A semiclassical series with a proved remainder for a deep well in two dimensions

(a) A particle in two dimensions has H = −∇² + V with V = g²F² and F = r⁵ + r³ + 3r (ħ²/2m = 1). E₀ is its lowest energy. Enclose E₀ for every g > 0.
(b) E₀ is its lowest energy with angular momentum ℓ = 1. The rest is as in (a).

Bounds are rounded outwards (lower ones down, upper ones up). Percentage gaps come from the rounded numbers as printed.

(a) The ground state has no node, so work among radial states. Here ∇²ψ = ψ″ + ψ′/r, with weight r.

If exp(−∫W) decays, E₀ lies between the extremes of the local energy U = V + div W − W², where div W = W′ + W/r. With W = gF + W₁, U = g(div F − 2FW₁) + A, where A = div W₁ − W₁². F grows while the corrections stay bounded, so the decay is assured.

Here div F = 6r⁴ + 4r² + 6, which is 6 where F = 0. W₁ = r(3r² + 2)/(r⁴ + r² + 3) makes the bracket equal to that everywhere, and A = −(9r⁶ + 10r⁴ − 32r² − 12)/(r⁴ + r² + 3)². Now
  (r⁴ + r² + 3)²(A + 7/6) = 7r⁸/6 − 20r⁶/3 − 11r⁴/6 + 39r² + 45/2 = (r² − 4)²(7r⁴/6 + 8r²/3 + 5/6) + 3r² + 55/6 ≥ 0
  (r⁴ + r² + 3)²(2 − A) = 2r⁸ + 13r⁶ + 24r⁴ − 20r² + 6 = (50/3)(r² − 3/5)² + 2r⁸ + 13r⁶ + 22r⁴/3 ≥ 0
so 6g − 7/6 ≤ E₀ ≤ 6g + 2.

At three couplings, the last bounds on E₀ and their gap as a share of the energy itself are
g | lower | upper | numerical (uncertified) | gap
1 | 4.83 | 8.00 | 7.60 | 42%
4 | 22.8 | 26.0 | 25.5 | 13%
16 | 94.8 | 98.0 | 97.4 | 3.3%

(b) Writing ψ = re^(iθ)f(r) makes f a radial function in 4 dimensions, with ∇²f = f″ + 3f′/r and weight r³.

If exp(−∫W) decays, E₀ lies between the extremes of the local energy U = V + div W − W², where div W = W′ + 3W/r.

Here div F = 8r⁴ + 6r² + 12, which is 12 where F = 0. W₁ = r(4r² + 3)/(r⁴ + r² + 3) makes the bracket equal to that everywhere, and A = −(8r⁶ + 8r⁴ − 69r² − 36)/(r⁴ + r² + 3)². Now
  (r⁴ + r² + 3)²(A + 7/8) = 7r⁸/8 − 25r⁶/4 − 15r⁴/8 + 297r²/4 + 351/8 = (r² − 5)²(7r⁴/8 + 5r²/2 + 5/4) + 97r²/4 + 101/8 ≥ 0
  (r⁴ + r² + 3)²(5 − A) = 5r⁸ + 18r⁶ + 43r⁴ − 39r² + 9 = (169/4)(r² − 6/13)² + 5r⁸ + 18r⁶ + 3r⁴/4 ≥ 0
so 12g − 7/8 ≤ E₀ ≤ 12g + 5.

At three couplings, the last bounds on E₀ and their gap as a share of the energy itself are
g | lower | upper | numerical (uncertified) | gap
1 | 11.1 | 17.0 | 16.6 | 36%
4 | 47.1 | 53.0 | 52.5 | 11%
16 | 191.1 | 197.0 | 196.2 | 3.0%